The vorticity at which a superconducting ring nucleates in a non-uniform field

The linearized Ginzburg–Landau operator H = (−i∇ − A)² − 16r² acts on the continuum ring 1/2 < r < 1, with ∂ψ/∂r = 0 at r = 1/2 and ∂ψ/∂r = 0 at r = 1. The field is B = 8 + 8r², in the hole too, plus a line of 2/3 flux quanta at the centre, so A_φ = (2/3)/r + 4r + 2r³. Which angular factor e^(imφ) has the lowest level E, and what is E?

Bounds, including those on the potential, are rounded outwards (lower ones down, upper ones up). Gaps come from the printed numbers.

The enclosed flux is Φ = 2/3 + 4r² + 2r⁴ quanta, and sector m has the potential (m − Φ)²/r² − 16r². Since 43/24 ≤ Φ ≤ 20/3, any m < 1 or m > 7 has a higher potential everywhere than the nearer of those two, and can't be lowest. Put r = 1/2 + ½x and call the radial function f(x). For f > 0 obeying the boundary conditions, a sector's lowest level lies within the range of Hf/f (Barta). When its numerator and denominator are expanded in x^j(1 − x)^(n − j), with n the larger degree, Hf/f is a weighted mean of the ratios of their coefficients. Numerical solutions suggest separating the sectors at −6.5.

The potential alone exceeds −1.5 for m = 1 and −5.6 for m = 2.

m = 4: Hf = [−(576 + 1152x + 576x²)f″ − (576 + 576x)f′ + (2233 − 8664x − 4308x² + 1464x³ + 2310x⁴ + 1368x⁵ + 396x⁶ + 72x⁷ + 9x⁸)f]/(144 + 288x + 144x²), with f′(1) = 0 and f′(0) = 0.
  f = 6 + 17x² − 27x³ + 24x⁴ − 19x⁵ + 10x⁶ − 2x⁷, f′ = 34x − 81x² + 96x³ − 95x⁴ + 60x⁵ − 14x⁶,
  Hf/f = (−6186 − 17424x + 40337x² − 227019x³ + 326640x⁴ − 159127x⁵ − 16856x⁶ + 43648x⁷ − 28278x⁸ + 2730x⁹ + 1893x¹⁰ + 3021x¹¹ + 72x¹² − 243x¹³ − 54x¹⁴ − 18x¹⁵)/(864 + 1728x + 3312x² + 1008x³ − 1872x⁴ + 288x⁵ − 576x⁶ − 144x⁷ + 864x⁸ − 288x⁹).
The ratios are −6186/864 ≈ −7.16, −110214/14688 ≈ −7.50, −853129/118224 ≈ −7.22, −4102852/594432 ≈ −6.90, −14037528/2076912 ≈ −6.76, −36030941/5317776 ≈ −6.78, −70589929/10272960 ≈ −6.87, −105965039/15209280 ≈ −6.97, −121776784/17367840 ≈ −7.01, −106730432/15277248 ≈ −6.99, −70792192/10258416 ≈ −6.90, −35049024/5162112 ≈ −6.79, −12640064/1884816 ≈ −6.71, −3168128/471888 ≈ −6.71, −497664/72576 ≈ −6.86, −36864/5184 ≈ −7.11, all below −6.5.

m = 3: Hf = [−(576 + 1152x + 576x²)f″ − (576 + 576x)f′ + (265 − 5784x − 2292x² + 2040x³ + 2454x⁴ + 1368x⁵ + 396x⁶ + 72x⁷ + 9x⁸)f]/(144 + 288x + 144x²).
  f = 16 + 15x² − 28x³ + 16x⁴ − 2x⁵, f′ = 30x − 84x² + 64x³ − 10x⁴,
  Hf/f = (−13040 − 47616x + 64071x² − 151396x³ + 75460x⁴ + 52390x⁵ − 39078x⁶ − 9816x⁷ + 2964x⁸ + 6972x⁹ + 1719x¹⁰ + 108x¹¹ − 18x¹³)/(2304 + 4608x + 4464x² + 288x³ − 3600x⁴ + 288x⁵ + 1728x⁶ − 288x⁷).
The ratios are −13040/2304 ≈ −5.66, −217136/34560 ≈ −6.28, −1524441/239472 ≈ −6.37, −6318711/1012464 ≈ −6.24, −17713715/2905920 ≈ −6.10, −35861975/5963616 ≈ −6.01, −54016000/8985312 ≈ −6.01, −61043984/10051776 ≈ −6.07, −51480112/8346816 ≈ −6.17, −31861168/5084640 ≈ −6.27, −14033088/2212272 ≈ −6.34, −4156352/652752 ≈ −6.37, −736192/117504 ≈ −6.27, −57280/9792 ≈ −5.85, all above −6.5.

m = 5: Hf = [−(576 + 1152x + 576x²)f″ − (576 + 576x)f′ + (5353 − 11544x − 6324x² + 888x³ + 2166x⁴ + 1368x⁵ + 396x⁶ + 72x⁷ + 9x⁸)f]/(144 + 288x + 144x²).
  f = 4 + 21x² − 29x³ + 31x⁴ − 33x⁵ + 19x⁶ − 4x⁷, f′ = 42x − 87x² + 124x³ − 165x⁴ + 114x⁵ − 28x⁶,
  Hf/f = (−2780 − 18528x + 75021x² − 363581x³ + 617923x⁴ − 477333x⁵ + 123613x⁶ + 74570x⁷ − 67458x⁸ + 3126x⁹ + 2835x¹⁰ + 6231x¹¹ − 45x¹² − 513x¹³ − 117x¹⁴ − 36x¹⁵)/(576 + 1152x + 3600x² + 1872x³ − 864x⁴ − 2304x⁶ + 144x⁷ + 1584x⁸ − 576x⁹).
The ratios are −2780/576 ≈ −4.83, −60228/9792 ≈ −6.15, −476271/80208 ≈ −5.94, −2339256/415584 ≈ −5.63, −8432303/1507968 ≈ −5.59, −23115388/4026528 ≈ −5.74, −48018713/8125200 ≈ −5.91, −75285055/12562704 ≈ −5.99, −89083712/14955120 ≈ −5.96, −79523424/13671504 ≈ −5.82, −53296880/9500256 ≈ −5.61, −26497744/4921488 ≈ −5.38, −9549440/1838736 ≈ −5.19, −2383488/467856 ≈ −5.09, −371520/72576 ≈ −5.12, −27072/5184 ≈ −5.22, all above −6.5.

m = 6: Hf = [−(576 + 1152x + 576x²)f″ − (576 + 576x)f′ + (9625 − 14424x − 8340x² + 312x³ + 2022x⁴ + 1368x⁵ + 396x⁶ + 72x⁷ + 9x⁸)f]/(144 + 288x + 144x²).
  f = 1 + 6x² − 4x³, f′ = 12x − 12x²,
  Hf/f = (2713 − 21336x + 70146x² − 103996x³ + 9678x⁴ + 36600x⁵ + 11280x⁶ + 192x⁷ − 3087x⁸ − 1152x⁹ − 234x¹⁰ − 36x¹¹)/(144 + 288x + 1008x² + 1152x³ − 288x⁴ − 576x⁵).
The ratios are 2713/144 ≈ 18.84, 8507/1872 ≈ 4.54, 6001/11808 ≈ 0.51, 14843/46944 ≈ 0.32, 37936/127296 ≈ 0.30, −142432/241344 ≈ −0.59, −674528/321120 ≈ −2.10, −1082272/296928 ≈ −3.64, −862976/185904 ≈ −4.64, −341760/74736 ≈ −4.57, −51456/17280 ≈ −2.98, 768/1728 ≈ 0.44, all above −6.5.

m = 7: Hf = [−(576 + 1152x + 576x²)f″ − (576 + 576x)f′ + (15049 − 17304x − 10356x² − 264x³ + 1878x⁴ + 1368x⁵ + 396x⁶ + 72x⁷ + 9x⁸)f]/(144 + 288x + 144x²).
  f = 1 + 3x² − 2x³, f′ = 6x − 6x²,
  Hf/f = (11593 − 20760x + 45159x² − 71906x³ + 5418x⁴ + 21288x⁵ + 6558x⁶ + 420x⁷ − 1539x⁸ − 576x⁹ − 117x¹⁰ − 18x¹¹)/(144 + 288x + 576x² + 576x³ − 144x⁴ − 288x⁵).
The ratios are 11593/144 ≈ 80.51, 106763/1872 ≈ 57.03, 475174/11376 ≈ 41.77, 1313170/42480 ≈ 30.91, 2390384/107280 ≈ 22.28, 2835568/190224 ≈ 14.91, 2035808/239184 ≈ 8.51, 664864/211536 ≈ 3.14, −130624/128160 ≈ −1.02, −188224/50400 ≈ −3.73, −54656/11520 ≈ −4.74, −4480/1152 ≈ −3.89, all above −6.5.

So the ground state has m = 4. Polynomials fitted to flatten Hf/f about the numerical energies, checked exactly, for it and for m = 3, which lies about 0.754 higher:
degree | E ≥ | E ≤ | m = 3 level ≥ | ≤ | E's gap/splitting | seconds
3 | −11 | 1 | −8.9 | −0.4 | 16 | 0.01
4 | −7.8 | −5.9 | −6.57 | −5.65 | 2.5 | 0.01
6 | −7.10 | −6.70 | −6.22 | −6.09 | 0.53 | 0.02
8 | −6.920 | −6.895 | −6.1570 | −6.1499 | 0.033 | 0.02
11 | −6.90773 | −6.90731 | −6.15356 | −6.15345 | 5.6e-4 | 0.03
15 | −6.9075241 | −6.9075229 | −6.15350606 | −6.15350582 | 1.6e-6 | 0.07

The candidate sectors' lowest levels are about 4.458 (m = 1), −2.583 (m = 2), −6.154 (m = 3), −6.908 (m = 4), −5.443 (m = 5), −2.077 (m = 6) and 3.136 (m = 7). The commutator bound H ≥ B − 16r² would claim 0, which is false here: it omits a boundary term.

The lowest sector as B is scaled, with the flux line fixed:
factor | m | lower | upper
0.3 | 2 | −9.6949 | −9.6948
0.55 | 2 | −9.0481 | −9.0480
0.85 | 3 | −7.7271 | −7.7270
1 | 4 | −6.9076 | −6.9075
1.1 | 4 | −6.2498 | −6.2497